Spectral gap of a quantum graph with 13 vertices and 21 wires

The wires are AL, BE, EL, FG of length 1; AB, AC, CI, EF, FI, IJ, JK of length 2; AD, BG, CH, DE, DF, FH, GH, JL, KL, KM of length 3. The Hamiltonian is −d²/dx², with ψ continuous and outgoing slopes that add up to zero at each vertex, so λ₁ = 0. Bound the gap λ₂. Does an extra wire raise it or lower it?

Bounds are rounded outwards (lower ones down, upper ones up). Percentages and ratios come from the printed bounds.

Cutting KM disconnects the graph, so rearrangement compares it only with an interval of the same length 48 (Nicaise): λ₂ ≥ π²/2304 ≥ 0.00428.

From above, take ψ linear on each wire, with A = −1, B = −1, C = −2, D = −2, E = −1, F = −3, G = −3, H = −4, I = 0, J = 4, K = 8, L = 1, M = 12.

wire | ℓ | ∫ψ′² | ∫ψ | ∫ψ²
AB | 2 | 0 | −2 | 2
AC | 2 | 1/2 | −3 | 14/3
AD | 3 | 1/3 | −9/2 | 7
AL | 1 | 4 | 0 | 1/3
BE | 1 | 0 | −1 | 1
BG | 3 | 4/3 | −6 | 13
CH | 3 | 4/3 | −9 | 28
CI | 2 | 2 | −2 | 8/3
DE | 3 | 1/3 | −9/2 | 7
DF | 3 | 1/3 | −15/2 | 19
EF | 2 | 2 | −4 | 26/3
EL | 1 | 4 | 0 | 1/3
FG | 1 | 0 | −3 | 9
FH | 3 | 1/3 | −21/2 | 37
FI | 2 | 9/2 | −3 | 6
GH | 3 | 1/3 | −21/2 | 37
IJ | 2 | 8 | 4 | 32/3
JK | 2 | 8 | 12 | 224/3
JL | 3 | 3 | 15/2 | 21
KL | 3 | 49/3 | 27/2 | 73
KM | 3 | 16/3 | 30 | 304
all | 48 | 62 | −7/2 | 666

With its mean removed, λ₂ ≤ 62/(666 − (−7/2)²/48) = 11904/127823 ≤ 0.09313.

On all such functions, ∫ψ′² − 0.09∫ψ² has the diagonal (2.093, 1.653, 1.123, 0.73, 2.623, 2.337, 1.457, 0.73, 1.32, 1.123, 0.9267, 2.427, 0.2433) and the off-diagonals −1.015 for ℓ = 1, −0.53 for ℓ = 2 and −0.3783 for ℓ = 3. Of its pivots 2.09, 1.52, 0.977, 0.644, 1.62, 1.72, 0.525, −0.455, 2.44, 1.01, 0.648, 2.14, 0.0023, one is negative, so these functions' gap exceeds 0.09. The rest of a general ψ vanishes at the vertices, adds its energy without a cross term, and costs at least π²/9. By Cauchy–Schwarz, 1/λ₂ ≤ 1/0.09 + 9/π², so λ₂ ≥ 0.08317. Dividing the wires into equal elements, the same two arguments give:

length | nodes | lower | upper | width/upper | time
1 | 40 | 0.08527 | 0.08602 | 0.87% | 2 ms
1/2 | 88 | 0.08537 | 0.08556 | 0.22% | 5 ms
1/4 | 184 | 0.085396 | 0.085443 | 0.055% | 20 ms
1/8 | 376 | 0.085402 | 0.085415 | 0.015% | 0.1 s

On a wire of length ℓ, a solution of energy k² is fixed by its end values, which allows an exact count. The number of levels below k² is Σ⌊kℓ/π⌋ plus the number of negative Gaussian pivots of the vertex matrix with diagonal Σ cot kℓ and off-diagonals −1/sin kℓ.

Here every kℓ is below π, so only the pivots count.

k | pivots, A to M | count
0.29224 | 7.18, 5.21, 3.36, 2.20, 5.56, 5.90, 1.80, −1.59, 8.27, 3.46, 2.23, 7.28, 8.0×10⁻⁶ | 1
0.29225 | 7.18, 5.21, 3.36, 2.20, 5.56, 5.90, 1.80, −1.59, 8.26, 3.46, 2.23, 7.28, −9.1×10⁻⁵ | 2

The count alone gives 0.0854042 ≤ λ₂ ≤ 0.0854101, and its lower bound is 20 times the first one.

An extra wire adds both a connection and some length. The same count is repeated for four of the 78 pairs of vertices, starting where the trial ψ differs most.

added | ℓ | trial ψ at its vertices | new λ₂ ≥ | new λ₂ ≤ | change of midpoint
HM | 1 | −4, 12 | 0.15357 | 0.15358 | +80%
HM | 3 | −4, 12 | 0.12700 | 0.12701 | +49%
HM | 8 | −4, 12 | 0.066973 | 0.066974 | −22%
GJ | 1 | −3, 4 | 0.10956 | 0.10957 | +28%
GJ | 3 | −3, 4 | 0.099370 | 0.099371 | +16%
GJ | 8 | −3, 4 | 0.088837 | 0.088838 | +4.0%
AF | 1 | −1, −3 | 0.087280 | 0.087281 | +2.2%
AF | 3 | −1, −3 | 0.085587 | 0.085588 | +0.21%
AF | 8 | −1, −3 | 0.081746 | 0.081747 | −4.3%
DE | 1 | −2, −1 | 0.085956 | 0.085957 | +0.64%
DE | 3 | −2, −1 | 0.084964 | 0.084966 | −0.52%
DE | 8 | −2, −1 | 0.079807 | 0.079808 | −6.6%

Among these, the largest rise is 80%, for HM of length 1, and the largest fall is 22%, for HM of length 8.